Sturmian bounds for H₆⁵⁺ as a pentagonal pyramid

Nuclei 1–5 (charge 1) are at height z = 0, 2.125 from the z axis, at azimuths 0°, 72°, …, 288°; nucleus 6 (charge 1) is at (0,0,3). They are held fixed. An electron in ℝ³, at distances r₁, …, r₆ from them, has H = −½Δ − 1/r₁ − … − 1/r₆ in atomic units. We enclose its ground energy E.

Bounds are rounded outwards (lower ones down, upper ones up), and the ratios Mv/v up for E's lower bound and down for its upper one. Gaps and percentages of −E come from the printed bounds.

The point group C₅v makes the sites within {1–5} equivalent. The table gives the distances Rᵢⱼ, the potential of the other charges Zⱼ, and ⟨H⟩ (rounded up) in each nucleus's own 1s orbital. Distances, overlaps and matrices are shown rounded, but used unrounded.
site | to 1 | to 2 | to 3 | to 4 | to 5 | to 6 | Σ Zⱼ/Rᵢⱼ | 1s energy
1 | 0 | 2.50 | 4.04 | 4.04 | 2.50 | 3.68 | 1.57 | −2.04
6 | 3.68 | 3.68 | 3.68 | 3.68 | 3.68 | 0 | 1.36 | −1.85
Site 1 gives E ≤ −2.04, and merging all 6 units of charge gives E ≥ −18.

In the inner product of −½Δ + k²/2, k/rᵢ = Σₙ Pᵢₙ/n, where Pᵢₙ projects on the n² Sturmians of shell n about site i (hydrogen orbitals, all with exponent k). So H ≥ −k²/2 exactly when K = Σ ZᵢPᵢₙ/n is at most k (Birman–Schwinger). Past shell N, replacing 1/n by 1/(N+1) raises K and gives a lower bound on E, while replacing it by 0 gives an upper bound. As Σₙ Pᵢₙ = 1, either leaves a finite matrix.

For N = 1, K ≤ 3 + ½Σ ZᵢPᵢ₁, and that sum's nonzero eigenvalues are those of Mᵢⱼ = S(Rᵢⱼ)Zⱼ, with the overlap S(R) = (1+kR)e^(−kR). For a positive v, the top one lies between the least and greatest (Mv)ᵢ/vᵢ (Collatz–Wielandt). At k = 3.55, S(2.50) = 0.0014 and the rest are under 0.0005. With v = 1 the greatest ratio is 1.003. So K ≤ 3 + 1.003/2 ≤ 3.55, and E ≥ −6.30125.
For the upper bound, K ≥ Σ ZᵢPᵢ₁. At k = 1.35, S(2.50) = 0.150, S(3.68) = 0.042 and S(4.04) = 0.028. With v = 1 on {1–5} alone the least ratio is 1.355. So K reaches 1.355 ≥ 1.35, and E ≤ −0.91125.

More shells, with k tuned, give these bounds in interval arithmetic. Only functions invariant under C₅v are needed, as the ground state is positive.
N | functions | tail 6/(N+1) | lower | upper | gap/(−E) | time
1 | 2 | 3 | −6.14 | −0.93 | 220% | 20 ms
2 | 7 | 2 | −3.60 | −1.34 | 96% | 20 ms
3 | 16 | 3/2 | −2.71 | −1.80 | 39% | 20 ms
4 | 30 | 6/5 | −2.47 | −2.14 | 14% | 20 ms
6 | 78 | 6/7 | −2.386 | −2.334 | 2.2% | 30 ms
8 | 162 | 2/3 | −2.373 | −2.351 | 0.93% | 60 ms
12 | 473 | 6/13 | −2.3668 | −2.3602 | 0.28% | 0.3 s
16 | 1040 | 6/17 | −2.3654 | −2.3626 | 0.12% | 1.6 s
20 | 1940 | 2/7 | −2.3650 | −2.3633 | 0.072% | 7.5 s
From N = 12 to 20 the gap falls like N^−2.7. The upper bound passes site 1's −2.04 by N = 4. An uncertified Ritz calculation in 294 Gaussians gives −2.3643.

A cut only misprices the weight beyond it. Here, uncertified, are the N = 20 trial state's weights ⟨Pᵢₙ⟩ in percent, the Gaussians' ⟨1/rᵢ⟩ = −∂E/∂Zᵢ, and the same derivative of the N = 2 lower bound.
site | n=1 | 2 | 3 | 4 | 5 | 6 | n>6 | ⟨1/rᵢ⟩ | at N=2
1 | 11.4 | 17.3 | 24.6 | 24.1 | 13.2 | 4.5 | 4.9 | 0.488 | 1.21
6 | 2.0 | 5.9 | 17.7 | 33.0 | 28.2 | 6.7 | 6.5 | 0.339 | 0.871
So ⟨−½Δ⟩ ≈ −2.364 + 5×0.488 + 0.339 ≈ 0.42. Cutting only some sites from 12 shells to 2 drops the lower bound from −2.367 to −3.556 for {1–5} (50% of −E) and −2.507 for {6} (5.9%).

Multiplying every length by t, at N = 12, with the nuclear repulsion U ≥ 4.598/t:
t | E | gap/(−E) | E + U at least
0.25 | [−6.7568, −6.7544] | 0.036% | 11.6
0.5 | [−4.1179, −4.1145] | 0.083% | 5.07
0.75 | [−2.9922, −2.9876] | 0.15% | 3.13
1 | [−2.3668, −2.3602] | 0.28% | 2.23
1.25 | [−1.9703, −1.9607] | 0.49% | 1.70
1.5 | [−1.700, −1.685] | 0.89% | 1.36
2 | [−1.365, −1.332] | 2.5% | 0.934
E rises with t (Lieb–Simon), so each row's lower bound holds out to the next, starting from −18 at t = 0. That keeps E + U above hydrogen's −0.5 for all t ≤ 2.